Lower bounds from spin-reflection positivity for a C₁₂H₁₂ hydrocarbon with one hexagon in the Pariser–Parr–Pople model

The molecule is C₁₂H₁₂, with the SMILES C=CC=CC=C1C=CC=CC1=C. Its 12 carbons, numbered in that order, have one π orbital each, and the 12 bonds are 1–2–…–12 and 6–11. The Hamiltonian is H = −Σ tᵢⱼhᵢⱼ + U Σ nᵢ↑nᵢ↓ + Σ Vᵢⱼ(nᵢ − 1)(nⱼ − 1), where hᵢⱼ = Σσ (c†ᵢσ cⱼσ + h.c.) hops along a bond. The hopping tᵢⱼ is 2.2 eV on 2–3, 4–5, 6–7, 6–11, 8–9 and 10–11, and 2.6 eV on the other bonds, with U = 11.13 eV. The geometry is idealized as flat, with bonds of 1.4 Å, regular rings, radial bonds from the rings and 120° angles in the chains; 1–2–3–4, 2–3–4–5, 3–4–5–6 and 4–5–6–11 are trans. The last sum has each pair of atoms once. At r Å apart, Vᵢⱼ is the Mataga–Nishimoto form U/(1 + Ur/14.4) rounded to 0.01 eV, which at the shortest distances gives 5.35 eV at 1.40 Å, 3.87 eV at 2.425 Å and 3.52 eV at 2.80 Å.

E(M) is the lowest energy of this finite lattice model with 12 π electrons and Sᶻ = M, that is, with total spin at least M. We certify these energies and the spin gap.

Bounds are rounded outwards (lower ones down, upper ones up), unless marked ≈. Differences and percentages come from the printed numbers, and errors marked < are rounded up.

Atoms 1, 3, 5, 7, 9 and 11 form one sublattice, against six in the other, and we start from half the difference, M = 0. Exchange particles and holes for the down spins, with a sign on one sublattice. A state becomes a 924×924 matrix W, indexed by the occupations a of six up electrons and b of six down holes. H acts as L(W) = TW + WT + D∘W, where T is the spinless hopping, ∘ multiplies entries, and D(a, b) = ½Σᵢⱼ Vᵢⱼ(aᵢ − bᵢ)(aⱼ − bⱼ) with Vᵢᵢ = 11.13 eV. Moving one electron from atom 1 to 2 costs D = 11.13 − 5.35 = 5.78 eV. The matrix V has no eigenvalue below 4.51 eV, so the cross term −a·Vb is minus a Gram matrix.

Replacing a Hermitian W by |W| can't raise that term and changes no other, so some lowest state has W₀ ⪰ 0 (Lieb). If W ≻ 0 and L(W) ⪰ eW, then E(0) tr(W₀W) = tr(W₀L(W)) ≥ e tr(W₀W). This matrix form of Barta's bound needs only 924×924 factorizations for 853,776 amplitudes. The Hückel levels are ±5.2783, ±4.1933, ±3.2089, ±3.0342, ±2.0394 and ±0.7029 eV. W = 1 has L(W) = 2T, so the lowest six give e ≈ 2×(−18.4570) = −36.9140 eV. The best determinant found gives −19.75433 eV and a converged Lanczos vector −22.50816 eV. Errors below are measured from the latter, as shares of the correlation energy between the two, 2.75383 eV.

The matrix exp(−βT) is a projected spin-density-wave state, and multiplying its entries by exp(−gD), a Jastrow factor, keeps it positive (β and g are in 1/eV). With tr W² = 1 and δ = 10⁻⁷ added to the diagonal, the largest e and the Rayleigh quotient bracket E(0) (a dash is below −100):

β | g = 0 | g = 0.02 | g = 0.05 | g = 0.07 | g = 0.1
0.15 | [−26.8, −15.9] | [−27.5, −14.9] | [−28.5, −13.4] | [−29.2, −12.3] | [−30.1, −10.8]
0.3 | [−74, −20.2] | [−30.5, −20.1] | [−24.7, −19.5] | [−25.4, −18.7] | [−26.5, −17.3]
0.4 | [–, −20.5] | [−66, −21.0] | [−24.1, −21.0] | [−24.2, −20.6] | [−25.3, −19.6]
0.7 | [–, −19.7] | [–, −20.8] | [−46, −21.93] | [−29.3, −22.16] | [−26.3, −21.86]
1.5 | [–, −18.7] | [–, −20.1] | [−80, −21.55] | [−64, −22.02] | [−50, −22.08]
3 | [–, −18.5] | [–, −19.9] | [–, −21.3] | [–, −21.86] | [–, −21.97]

The best lower bound here, at β = 0.4 and g = 0.05, errs by 58%, and the best upper bound, at β = 0.7 and g = 0.07, by 13%. Lanczos vectors grown from W = 1 needn't be positive, so δ is tuned for their lower bounds.

steps | least eigenvalue of W | δ | E(0) ≥ | error | E(0) ≤ | error
4 | −0.04 | 0.1 | −29.17 | 242% | −17.688 | 175%
8 | −0.01 | 0.1 | −25.47 | 108% | −21.848 | 24%
12 | −0.005 | 0.1 | −28.37 | 213% | −22.449 | 2.1%
16 | −6×10⁻⁴ | 0.003 | −26.48 | 144% | −22.5032 | 0.18%
24 | −3×10⁻⁵ | 3×10⁻⁴ | −23.50 | 36% | −22.50815 | 0.00036%
32 | −10⁻⁶ | 10⁻⁵ | −22.602 | 3.4% | −22.50816 | <0.0004%

After 89 Lanczos steps, W's eigenvalues begin 0.816, 0.311, 0.226, 0.185 and 0.179, and 22 of the 924 are below 10⁻⁷. With δ = 10⁻⁹ it proves −22.50817 ≤ E(0) ≤ −22.50816 eV, in 13 s. Other sectors go the same way.

M | size of W | free electrons | E(M) ≥ | E(M) ≤ | E(M) − E(M − 1)
0 | 924 | −36.9140 | −22.5082 | −22.5081 | –
1 | 792 | −35.5082 | −21.4365 | −21.4364 | [1.0716, 1.0718]
2 | 495 | −31.4294 | −18.7065 | −18.7064 | [2.7299, 2.7301]
3 | 220 | −25.3610 | −15.1039 | −15.1038 | [3.6025, 3.6027]
4 | 66 | −18.9432 | −10.8592 | −10.8591 | [4.2446, 4.2448]
5 | 12 | −10.5566 | −6.0561 | −6.0560 | [4.8030, 4.8032]
6 | 1 | 0.0000 | 0.0000 | 0.0000 | [6.0560, 6.0561]

So the ground state is a singlet, and the lowest state of higher spin is 1.0716 to 1.0718 eV above it, against 1.4058 eV for free electrons.